An electron in a layer with image forces, an electric field and a Neumann wall: local-energy bounds

In effective atomic units, H = −½ d²/dz² − 0.25/z − 0.25z acts in the 1D continuum region 0 < z < 3, with ψ = 0 at z = 0 and ∂ψ/∂z = 0 at z = 3. The 1/z term is the attraction to an image charge. The electric force is 0.25, towards the right wall. Bound E, the second level, from both sides.

Bounds are rounded outwards (lower ones down, upper ones up). Gaps come from the printed numbers.

Put z = 3x and write ψ = f(x). On 0 < x < 1,
  Hf = [−2x f″ − (3 + 27x²)f]/(36x).
The boundary conditions are f(0) = 0 and f′(1) = 0. Any such f with one simple node and a bounded local energy e = Hf/f is the second eigenfunction of H − e, with eigenvalue 0, so E lies between the extremes of e. The node is put at x = 13/19. For e to stay finite, f needs f″(0) = −(3/2)f′(0) and f″(13/19) = 0.

The simplest choice is f = 4631276x − 3473457x² − 13581867x³ + 15285481x⁴ − 3616137x⁵ = x(13 − 19x)(356252 + 253487x − 674278x² + 190323x³). Then e = (4446225 − 5069630x − 2471706x² + 6068502x³ − 1712907x⁴)/(4275024 + 3041844x − 8091336x² + 2283876x³), which is least near x = 0.69 and greatest at x = 0, so 0.420 ≤ E ≤ 1.041.

Degree 6 allows:
  f = x(13 − 19x)(2028 + 1443x − 653x² − 4667x³ + 2641x⁴) = 26364x − 19773x² − 35906x³ − 48264x⁴ + 123006x⁵ − 50179x⁶,
  f′ = 26364 − 39546x − 107718x² − 193056x³ + 615030x⁴ − 301074x⁵,
  f″ = −39546 − 215436x − 579168x² + 2460120x³ − 1505370x⁴,
  36x·Hf = 490191x² + 554226x³ − 4241577x⁴ + 3611184x⁵ + 1453665x⁶ − 3321162x⁷ + 1354833x⁸,
  e = (12569 + 32581x − 61140x² + 3236x³ + 42003x⁴ − 23769x⁵)/(24336 + 17316x − 7836x² − 56004x³ + 31692x⁴).
Expand both polynomials in x^j(1 − x)^(5 − j):
j | numerator | denominator | ratio
0 | 12569 | 24336 | 0.516
1 | 95426 | 138996 | 0.687
2 | 194874 | 304788 | 0.639
3 | 140992 | 267744 | 0.527
4 | 58224 | 87120 | 0.668
5 | 5480 | 9504 | 0.577
The denominators are positive, so f has no other zero and e is a weighted mean of the ratios. Rows 0 and 1 prove 0.516 ≤ E ≤ 0.687. Subdivision sharpens that to 0.516 ≤ E ≤ 0.625, with e least at x = 0.

Degree 8 does better:
  f = x(13 − 19x)(2028 + 1443x − 1212x² − 1919x³ − 2375x⁴ + 4024x⁵ − 1197x⁶) = 26364x − 19773x² − 43173x³ − 1919x⁴ + 5586x⁵ + 97437x⁶ − 92017x⁷ + 22743x⁸,
  f′ = 26364 − 39546x − 129519x² − 7676x³ + 27930x⁴ + 584622x⁵ − 644119x⁶ + 181944x⁷,
  f″ = −39546 − 259038x − 23028x² + 111720x³ + 2923110x⁴ − 3864714x⁵ + 1273608x⁶,
  36x·Hf = 577395x² − 536253x³ + 316188x⁴ − 4697307x⁵ + 7488930x⁶ − 2421987x⁷ − 2699028x⁸ + 2484459x⁹ − 614061x¹⁰,
  e = (14805 + 7888x + 19636x² − 91745x³ + 57935x⁴ + 22572x⁵ − 36216x⁶ + 10773x⁷)/(24336 + 17316x − 14544x² − 23028x³ − 28500x⁴ + 48288x⁵ − 14364x⁶).
Expand both polynomials in x^j(1 − x)^(7 − j):
j | numerator | denominator | ratio
0 | 14805 | 24336 | 0.6084
1 | 111523 | 187668 | 0.5943
2 | 377869 | 600408 | 0.6294
3 | 642930 | 1015752 | 0.6330
4 | 563250 | 932028 | 0.6043
5 | 271492 | 449976 | 0.6033
6 | 64896 | 106128 | 0.6115
7 | 5648 | 9504 | 0.5943
Rows 1 and 3, rounded outwards, prove 0.5942 ≤ E ≤ 0.6330. Subdivision sharpens that to 0.5942 ≤ E ≤ 0.6190, with e least at x = 1.

The next level is Δ ≈ 2.16 higher. Polynomials that share a numerical solution's node, near x = 0.6853, are fitted to flatten e about its energy. Checked exactly, they give:
degree | lower | upper | gap/Δ | seconds
7 | 0.588 | 0.626 | 0.018 | 0.01
9 | 0.61178 | 0.61245 | 3.1e-4 | 0.02
11 | 0.612091 | 0.612104 | 6.0e-6 | 0.03
13 | 0.61209721 | 0.61209773 | 2.4e-7 | 0.04

At E ≈ 0.6121 the eigenfunction's series begins x − 0.75x² − 1.65x³ − 0.230x⁴ + 1.43x⁵, and f/26364 begins x − 0.75x² − 1.64x³ − 0.0728x⁴ + 0.212x⁵. The printed f of degree 8 has ⟨z⟩ ≈ 1.497, against 1.493 for the eigenfunction (both uncertified). Its bounds are 0.011 Δ apart, while its mean energy is only 8.4e-6 Δ below E (from unrounded values). With the node held at 13/19, the fit of degree 13 gives only 0.598 ≤ E ≤ 0.618, a gap of 0.0093 Δ.

Local-energy bounds on the same level as the outer wall moves:
outer wall's z | lower | upper
2.1 | 1.9061 | 1.9062
2.7 | 0.9114 | 0.9115
3 | 0.6120 | 0.6121
3.9 | 0.0594 | 0.0595